Counting the bound states of a Morse-like well

(a) A particle on the line has H = −d²/dx² + V with V = (1/4)e^(−3x) + (1/4)e^(−2x) − 2e^(−x) (ħ²/2m = 1). How many levels E₀ < E₁ < … lie below the continuum? Also enclose the highest of them.
(b) As in (a), with V = (1/4)e^(−3x) + (1/4)e^(−2x) − 4e^(−x).

Bounds are rounded outwards (lower ones down, upper ones up). Gaps and percentages come from the rounded numbers as printed.

(a) Put y = e^(−x) > 0, so that y′ = −y and V = y³/4 + y²/4 − 2y. The continuum starts at 0, which is also the min–max value of any level that doesn't exist.

The Morse potential V₀ = y² − 3y has levels eₙ = −(1 − n)² for n < 1, and a continuum from 0. Since
  V − V₀ = y³/4 − 3y²/4 + y = (1/4)y(y − 2)² + y²/4 ≥ 0
min–max gives E₁ ≥ 0. So there is at most one level.

Take ψ = φ = y^(5/6) e^(−7y/6), so that ψ′/φ = 7y/6 − 5/6. Averaging over the normalized φ², ⟨yⁿ⁺¹⟩/⟨yⁿ⟩ = (3n + 5)/7, so ⟨y⟩ = 5/7, ⟨y²⟩ = 40/49 and ⟨y³⟩ = 440/343. Then
  kinetic = ⟨49y²/36 − 35y/18 + 25/36⟩ = 10/9 − 25/18 + 25/36 = 5/12
  potential = ⟨y³/4 + y²/4 − 2y⟩ = 110/343 + 10/49 − 10/7 = −310/343
and E₀ ≤ 5/12 − 310/343 = −2005/4116 < −0.487. That is below 0, so the count is exactly one.

For real W(x), integrating ‖ψ′ + Wψ‖² by parts gives H = A†A + U, with A = d/dx + W and U = V + W′ − W². As A†A ≥ 0, E₀ ≥ inf U, and a number lies under U if the difference can be written with no negative term. With W = by + a, U = y³/4 + (1/4 − b²)y² − (2ab + b + 2)y − a², and inf U is largest near a = 0.777 and b = −0.957. For W = 23/30 − 29y/30,
  W′ = 29y/30 and W² = 841y²/900 − 667y/450 + 529/900
  U = y³/4 − 154y²/225 + 101y/225 − 529/900
  U + 31/50 = y³/4 − 154y²/225 + 101y/225 + 29/900 = (y − 7/5)²(y/4 + 7/450) + 11y/4500 + 13/7500 ≥ 0
so E₀ ≥ −31/50 = −0.62.

So −0.620 ≤ E₀ ≤ −0.487, a gap of 27% of its binding energy. Numerically (uncertified) E₀ ≈ −0.4920. On the same scale the lower bound misses it by 26%, and the upper by 1.0%.

(b) Put y = e^(−x) > 0, so that y′ = −y and V = y³/4 + y²/4 − 4y.

The Morse potential V₀ = y² − 5y has levels eₙ = −(2 − n)² for n < 2, and a continuum from 0. Since
  V − V₀ = y³/4 − 3y²/4 + y = (1/4)y(y − 2)² + y²/4 ≥ 0
min–max gives E₂ ≥ 0. So there are at most two levels.

Take φ = y^(2/3) e^(−4y/3) and the orthogonal χ = (y − 1/2)φ. Matrix elements are taken as (g, Hh) = ∫(g′h′ + Vgh). Averaging over the normalized φ², ⟨yⁿ⁺¹⟩/⟨yⁿ⟩ = (3n + 4)/8, so ⟨y⟩ = 1/2, ⟨y²⟩ = 7/16, ⟨y³⟩ = 35/64, ⟨y⁴⟩ = 455/512 and ⟨y⁵⟩ = 455/256. Then
  (φ, Hφ) = ⟨y³/4 + 73y²/36 − 52y/9 + 4/9⟩ = 35/256 + 511/576 − 26/9 + 4/9 = −1091/768
  (φ, Hχ) = ⟨y⁴/4 + 137y³/72 − 65y²/8 + 4y − 2/9⟩ = 455/2048 + 4795/4608 − 455/128 + 2 − 2/9 = −1053/2048
  (χ, Hχ) = ⟨y⁵/4 + 16y⁴/9 − 1499y³/144 + 499y²/48 − 23y/9 + 1/9⟩ = 455/1024 + 455/288 − 52465/9216 + 3493/768 − 23/18 + 1/9 = −147/512
  ‖χ‖² = ⟨y² − y + 1/4⟩ = 7/16 − 1/2 + 1/4 = 3/16
The Ritz values solve (E + 1091/768)(E + 49/32) = 369603/262144, so E₀ ≤ −2267/1536 − √((85/1536)² + 369603/262144) < −2.664 and E₁ ≤ −2267/1536 + √((85/1536)² + 369603/262144) < −0.287. That is below 0, so the count is exactly two.

The Morse potential V₀ = 81y²/64 − 81y/16 has levels eₙ = −(7/4 − n)² for n < 7/4, and a continuum from 0. Since
  V − V₀ = y³/4 − 65y²/64 + 17y/16 = (1/4)y(y − 65/32)² + 127y/4096 ≥ 0
min–max gives E₁ ≥ −9/16.

So −0.563 ≤ E₁ ≤ −0.287, a gap of 90% of its binding energy. Numerically (uncertified) E₁ ≈ −0.3078. On the same scale the lower bound misses it by 83%, and the upper by 6.8%.